The spectral gap from a supersymmetric partner

(a) On the line let W = 2x³ + (1/4)x|x| − x/2 and H₋ = −d²/dx² + W² − W′. Its gap Δ is the slowest relaxation rate of the diffusion dX = −2W(X)dt + √2·dB. Bound Δ.
(b) As in (a), with W = 2x³ + 2x|x| − x/2.

Bounds are rounded outwards (lower ones down, upper ones up). Percentages come from the rounded numbers as printed.

(a) With Q = d/dx + W, H₋ = Q†Q annihilates the normalizable exp(−∫W). QQ† has the same spectrum without that zero, so Δ is the lowest level of H = QQ† = −d²/dx² + V, with V = W² + W′. V and its ground state are even, so only x > 0 is written. For x > 0, V = 4x⁶ + x⁵ − 31x⁴/16 − x³/4 + 25x²/4 + x/2 − 1/2.

The Bakry–Émery bound Δ ≥ inf 2W′ says nothing, as 2W′ = 12x² + x − 1 gets down to about −1.0.

For real w(x), integrating ‖ψ′ + wψ‖² by parts gives H = A†A + U, with A = d/dx + w and U = V + w′ − w² (w(0) = 0 leaves no boundary term). As A†A ≥ 0, Δ ≥ inf U, and a number lies under U if the difference can be written with no negative term.

With w = ax, U = 4x⁶ + x⁵ − 31x⁴/16 − x³/4 + (25/4 − a²)x² + x/2 + a − 1/2, and inf U is largest near a = 2.64. For w = 8x/3,
  w′ = 8/3 and w² = 64x²/9
  U = 4x⁶ + x⁵ − 31x⁴/16 − x³/4 − 31x²/36 + x/2 + 13/6
  U − 211/100 = (x − 3/5)²(4x⁴ + 29x³/5 + 575x²/162 + 155x/81 + 17/108) + 1073x⁴/32400 + 311x³/40500 ≥ 0
so Δ ≥ 211/100 = 2.11.

With w = kx³ + bx² + ax, U = (4 − k²)x⁶ + (1 − 2bk)x⁵ − (2ak + b² + 31/16)x⁴ − (2ab + 1/4)x³ + (−a² + 3k + 25/4)x² + (2b + 1/2)x + a − 1/2, and inf U is largest near a = 2.87, b = −0.640 and k = 1.15. For w = 6x³/5 − 17x²/25 + 72x/25,
  w′ = 18x²/5 − 34x/25 + 72/25 and w² = 36x⁶/25 − 204x⁵/125 + 4609x⁴/625 − 2448x³/625 + 5184x²/625
  U = 64x⁶/25 + 329x⁵/125 − 93119x⁴/10000 + 9167x³/2500 + 3889x²/2500 − 43x/50 + 119/50
  U − 57/25 = (x − 4/5)²[x(x − 1/4)²(64x/25 + 1025/128) + (46689/12800)(x − 1/5)² + 1387x/256000 + 3311/320000] + 3x⁵/16000 + 3369x⁴/320000 ≥ 0
so Δ ≥ 57/25 = 2.28.

No orthogonality is needed for an upper bound on the partner. The state ψ = e^(−a²x²/2) has ⟨xⁿ⁺²⟩/⟨xⁿ⟩ = (n + 1)/(2a²) and ⟨x⟩ = 1/(√π·a), and kinetic energy a²/2. So ⟨H⟩ = a²/2 + 15/(2a⁶) + 2/(√π·a⁵) − 93/(64a⁴) − 1/(4√π·a³) + 25/(8a²) + 1/(2√π·a) − 1/2, which has a minimum near a = 1.78, and a = 7/4 gives Δ ≤ 49/32 + 30720/117649 + 2048/(16807√π) − 372/2401 − 16/(343√π) + 50/49 + 2/(7√π) − 1/2 < 2.362.

So 2.280 ≤ Δ ≤ 2.362, a gap of 3.5% of Δ itself. Numerically (uncertified) Δ ≈ 2.3317. On the same scale the lower bounds 2.110 and 2.280 miss it by 9.5% and 2.2%, and the upper by 1.3%.

(b) For x > 0, V = 4x⁶ + 8x⁵ + 2x⁴ − 2x³ + 25x²/4 + 4x − 1/2.

The Bakry–Émery bound Δ ≥ inf 2W′ says nothing, as 2W′ = 12x² + 8x − 1 gets down to about −1.0.

With w = ax, U = 4x⁶ + 8x⁵ + 2x⁴ − 2x³ + (25/4 − a²)x² + 4x + a − 1/2, and inf U is largest near a = 3.83. For w = 19x/5,
  w′ = 19/5 and w² = 361x²/25
  U = 4x⁶ + 8x⁵ + 2x⁴ − 2x³ − 819x²/100 + 4x + 33/10
  U − 13/4 = (x − 3/5)²(4x⁴ + 64x³/5 + 139x²/9 + 625x/54 + 5/36) + 107x⁴/225 + 2371x³/6750 ≥ 0
so Δ ≥ 13/4 = 3.25.

With w = kx³ + bx² + ax, U = (4 − k²)x⁶ + (8 − 2bk)x⁵ + (−2ak − b² + 2)x⁴ − (2ab + 2)x³ + (−a² + 3k + 25/4)x² + (2b + 4)x + a − 1/2, and inf U is largest near a = 4.12, b = −1.48 and k = 2.00. For w = 2x³ − 3x²/2 + 33x/8,
  w′ = 6x² − 3x + 33/8 and w² = 4x⁶ − 6x⁵ + 75x⁴/4 − 99x³/8 + 1089x²/64
  U = 14x⁵ − 67x⁴/4 + 83x³/8 − 305x²/64 + x + 29/8
  U − 463/128 = (x − 1/2)²[14x(x − 11/112)² + 3575x/896 + 1/32] + x²/64 ≥ 0
so Δ ≥ 463/128 > 3.617.

The state ψ = e^(−a²x²/2) has ⟨xⁿ⁺²⟩/⟨xⁿ⟩ = (n + 1)/(2a²) and ⟨x⟩ = 1/(√π·a), and kinetic energy a²/2. So ⟨H⟩ = a²/2 + 15/(2a⁶) + 16/(√π·a⁵) + 3/(2a⁴) − 2/(√π·a³) + 25/(8a²) + 4/(√π·a) − 1/2, which has a minimum near a = 2.07, and a = 2 gives Δ ≤ 2 + 15/128 + 1/(2√π) + 3/32 − 1/(4√π) + 25/32 + 2/√π − 1/2 < 3.762.

So 3.617 ≤ Δ ≤ 3.762, a gap of 3.9% of Δ itself. Numerically (uncertified) Δ ≈ 3.7275. On the same scale the lower bounds 3.250 and 3.617 miss it by 13% and 3.0%, and the upper by 0.93%.